Closed-walk bounds for the Kitaev model on a partly bond-decorated square-octagon lattice, K = (1, 1)

Spins 1/2, with their three Pauli matrices Γ, sit on the infinite square-octagon lattice with an extra site on each bond of one kind. Its 2D cell has eight sites (A1 to A4, B1 to B4), and A4(0,−1) is A4 shifted by (0,−1) cells. Each cell's ten bonds form two symmetry classes:
class 1, K₁ = 1: A1–B1, A1–B2, A2–B2, A2–B3, A3–B1, A3–B4, A4–B3, A4–B4 (making octagons)
class 2, K₂ = 1: A1–A4(0,−1), A2–A3(1,0) (original bonds, making dimers)
A site uses a different Γ for each of its bonds in H = Σ K ΓᵢΓⱼ. Bound the ground-state energy per site, e, without assuming a flux sector.

Bounds are rounded outwards (lower ones down, upper ones up), and any percentage after “over” down. Gaps come from the printed bounds.

Kitaev's mapping turns H into free Majorana fermions with conserved bond signs uᵢⱼ = −uⱼᵢ = ±1. For the best signs, e = −⟨|ε|⟩/2, averaged over the eigenvalues ε of Mᵢⱼ = iKuᵢⱼ. Row sums show |ε| ≤ 3. The moments μₙ = ⟨εⁿ⟩ count closed walks, and odd loops cancel against their reverses. Let w₁, w₂ be the mean product of iu around these loops, from −1 (π flux) to 1:
w₁: A1–B1–A3–B4–A4–B3–A2–B2, one octagon a cell
w₂: A1–B2–A2–A3(1,0)–B1(1,0)–A1(1,0)–A4(1,−1)–B4(1,−1)–A3(1,−1)–A2(0,−1)–B3(0,−1)–A4(0,−1), one dodecagon a cell
With ΣK² = 3 at A1 and 2 at B1,
  μ₂ = 5/2
  μ₄ = 21/2
  μ₆ = 101/2
  μ₈ = 517/2 + 2w₁
  μ₁₀ = 2745/2 + 30w₁
  μ₁₂ = 14937/2 + 306w₁ + 3w₂

Cauchy–Schwarz gives e ≥ −√μ₂/2 ≥ −0.7906. An even polynomial that touches t = |ε| from above at 1 and 2 uses more:
  44 + 75t² − 12t⁴ + t⁶ − 108t = (t − 1)²(t − 2)²(11 + 6t + t²) ≥ 0.
Averaging gives 108⟨|ε|⟩ ≤ 156 for any flux. So e ≥ −13/18 > −0.7223.

For a trial sector, take u = 1 along each bond as listed, but −1 on A2–B2, repeated in every cell. Then w₁ = −1 and w₂ = −1, and this sector has μ₄ = 21/2 and μ₆ = 101/2. Hölder's inequality gives e ≤ −√(μ₂³/μ₄)/2 ≤ −0.6099, and polynomials under |ε| of degree 8, 12, 16, 20 and 60 give −0.6662, −0.6883, −0.6945, −0.6996 and −0.7033. An uncertified band sum is −0.7034.

Any even polynomial above |ε| on [0, 3] bounds e from below once every loop is given its worst flux. A linear program picks one of each degree, and Sturm's theorem checks it. The last two columns describe the uncertified optimum, and like the gap they use the loop relations.
degree | loop types | e ≥ | with loop relations | relative gap to −0.7033 | touches at t | w₁, w₂
2 | 0 | −0.7906 | −0.7906 | 12% | 1.6 | –
4 | 0 | −0.7544 | −0.7544 | 7.3% | 1.4, 3.0 | –
6 | 0 | −0.7171 | −0.7171 | 2.0% | 0.9, 2.2 | –
8 | 1 | −0.7134 | −0.7134 | 1.4% | 0.8, 2.2, 3.0 | −1
10 | 1 | −0.7070 | −0.7070 | 0.53% | 0.7, 1.7, 2.3 | −1
12 | 2 | −0.7064 | −0.7064 | 0.44% | 0.6, 1.6, 2.3, 3.0 | −1, −1
14 | 2 | −0.7046 | −0.7046 | 0.18% | 0.6, 1.3, 2.0, 2.4 | −1, −0.50
16 | 3 | −0.7046 | −0.7043 | 0.14% | 0.6, 1.3, 2.0, 2.4, 3.0 | −1, −0.11
18 | 4 | −0.7038 | −0.7038 | 0.071% | 0.5, 1.1, 1.6, 2.1, 2.4 | −1, 0.82
20 | 6 | −0.7038 | −0.7038 | 0.071% | 0.5, 1.1, 1.6, 2.1, 2.4, 3.0 | −1, 0.86
The 24 loop relations at degree 20 are the linear inequalities that follow when two loops' signs fix that of a third.

The best lower bound is the table's entry for degree 18, from a separate polynomial that isn't printed. So −0.7038 ≤ e ≤ −0.7033. At degree 20 with the loop relations, w₁ ≥ −0.91 would force e ≥ −0.7032, so over 95% of those octagons have π flux.